A spin-1 Coulomb problem with Rashba coupling, in a Zeeman field

In effective atomic units, H = ½p² + 0.4(S_xp_y − S_yp_x) − 0.05S_z − 1/r, with spin-1 matrices S. Enclose E, the lowest level with J_z = L_z + S_z = 2 and odd parity in z, in the 3D continuum.

Bounds, including intermediate ones, are rounded outwards (lower ones down, upper ones up), and each ε up to which W ≥ 0 is proved is rounded down. Gaps and percentages come from the printed numbers.

Without the attraction, H₀ has the lowest band ½p² − √((0.4p_y)² + (0.4p_x)² + 0.05²). At its minimum the spin makes an angle with the field whose cosine is 0.3125, and the energy is E₀ = −0.4²/2 − 0.05²/0.32 ≈ −0.08781.

Absorbing the coupling into a matrix gauge field costs at most (0.16 + 0.16)/2, so the diamagnetic inequality in z > 0 gives E ≥ −0.125 − 0.16 − 0.05 = −0.335. Giving 0.225p² to the attraction puts its lowest level in this sector, n = 3, at −(1/18)/0.45. Then the band of H₀ − 0.225p² starts at −0.4²/1.1 − 0.55·0.05²/0.32 ≥ −0.14976. Together, E ≥ −0.27322. From above, the trial function r² e^(−λr) with nℓ, m, spin = 3d, 1, +1 has ⟨H⟩ = 0.5λ² − (1/3)λ − 0.05, and λ = 0.33 gives E ≤ −0.10555.

To prove E ≥ ε, show that H − ε has no negative eigenvalue. For a share t of the kinetic energy, write H − ε = [t(p² + λ²)/2 − 1/r] + W. The bracket is diagonal in the Sturmians, which are Coulomb functions with the common exponent λ and ⟨1/r⟩ = 1. Its entries are tλn − 1, with n = radial nodes + ℓ + 1, so only the first few are negative. If W ≥ 0, then W ≥ WP(PWP)⁻¹PW for any projector P (Aronszajn), and with P on a few Sturmians that leaves a finite matrix. For one function φ, with w = ⟨s, Wφ⟩ on each Sturmian s, the determinant changes sign, so that one negative eigenvalue is lifted, if ⟨φ, Wφ⟩ + Σw²/(tλn − 1) < 0. Sturmians left out of a table have w = 0.

Take t = 0.4, λ = 0.7 and ε = −0.237. Then the band of H₀ − 0.2p² starts at −0.4²/1.2 − 0.6·0.05²/0.32 = −53/384. That is at least ε + tλ²/2 = −0.139, so W ≥ 0. For the single Sturmian φ with nℓ, m, spin = 3d, 1, +1,
  Wφ = [1.26/r − 0.008 + 0.4(S_xp_y − S_yp_x) − 0.05S_z]φ.
The table has each operator's element between s and φ at λ = 1. By scaling, w is their sum with the weights −0.008/0.7 ≈ −0.011429, 0.4 and −0.05/0.7 ≈ −0.071429, plus 1.26 for s = φ.
s (nℓ, m, spin) | overlap | S_xp_y − S_yp_x | S_z | w | tλn − 1 | w²/(tλn − 1)
3d, 1, +1 | 3 | 0 | 3 | 1.011 | −0.16 | −6.388
4d, 1, +1 | −√6/2 | 0 | −√6/2 | 0.1015 | 0.12 | 0.08585
4f, 2, 0 | 0 | −√3 | 0 | −0.6928 | 0.12 | 4.000
The last column and ⟨φ, Wφ⟩ = 1.011 add up to −1.3 < 0. That lifts the bracket's only negative entry, so E ≥ −0.237.

Now P takes all Sturmians with n ≤ N. The upper bound is Rayleigh–Ritz's in the same shells, with its own λ, and both are checked in interval arithmetic.
N | functions | λ | t | lower | upper | gap/binding | seconds, given λ
3 | 1 | 0.65 | 0.43 | −0.236 | −0.105 | 1.3 | 0.009
4 | 3 | 0.65 | 0.38 | −0.215 | −0.156 | 0.60 | 0.009
5 | 7 | 0.65 | 0.33 | −0.1958 | −0.1788 | 0.17 | 0.009
7 | 19 | 0.65 | 0.31 | −0.18721 | −0.18586 | 0.014 | 0.01
9 | 37 | 0.65 | 0.309 | −0.186547 | −0.186470 | 7.8e-4 | 0.02
12 | 75 | 0.65 | 0.309 | −0.18651284 | −0.18651204 | 8.1e-6 | 0.02
16 | 147 | 0.65 | 0.3 | −0.1865125155 | −0.1865125142 | 1.3e-8 | 0.03
With E₀ = −0.0878125, the binding energy obeys 0.0987000142 ≤ E₀ − E ≤ 0.0987000155, and relative gaps use its lower end. The earlier lower bounds fall short of the best upper one by 150% (diamagnetic inequality), 88% (shared kinetic energy) and 51% (one-function projection).

Perturbation theory from −1/18 adds −0.05 at first order, and −0.16 (ℓ = 3) at second order. Its total, −0.2656, is below the best lower bound by 80% of the binding energy.

Keeping only the lowest angular momenta, at N = 9 and the same λ, with t searched afresh:
max ℓ | its weight in ψ at N = 16 (uncertified) | lower | upper
2 | 0.4154 | −0.236 | −0.105
3 | 0.3635 | −0.215 | −0.156
4 | 0.1613 | −0.1948 | −0.1804
5 | 0.0430 | −0.1894 | −0.1844
6 | 0.0130 | −0.18706 | −0.18603

At N = 9 and λ = 0.65, a small t leaves more Sturmians with tλn < 1, and a large t makes W ≥ 0 fail sooner:
t | 1/(tλ) | W ≥ 0 is proved up to ε = | lower
0.03 | 51.3 | −0.09639 | none found
0.08 | 19.2 | −0.11105 | none found
0.2 | 7.69 | −0.14850 | −0.18683
0.309 | 4.98 | −0.18645 | −0.186547
0.61 | 2.52 | −0.33704 | −0.338

The best Ritz function's moments (uncertified), with the first trial's in brackets, are ⟨1/r⟩ ≈ 0.154 (0.110), ⟨r⟩ ≈ 7.39 (10.6), ⟨S_xp_y − S_yp_x⟩ ≈ −0.446 (0) and ⟨S_z⟩ ≈ 0.402 (1.00).

Other levels, bounded the same way:
sector | level | lower | upper | level − E ≥ | ≤
J_z = 1, even in z | 1 | −0.627470 | −0.627469 | −0.440958 | −0.440956
J_z = 0, even in z | 1 | −0.643517 | −0.643516 | −0.457005 | −0.457003
J_z = 2, even in z | 1 | −0.283687 | −0.283685 | −0.097175 | −0.097172

Varying the Zeeman field:
Zeeman field | E₀ | binding at least | at most
0 | −0.08 | 0.092746 | 0.092747
0.025 | −0.08195 | 0.096056 | 0.096057
0.05 | −0.08781 | 0.098700 | 0.098701
0.1 | −0.11125 | 0.100827 | 0.100828
0.2 | −0.2 | 0.086546 | 0.086549
So the binding energy isn't monotonic in it.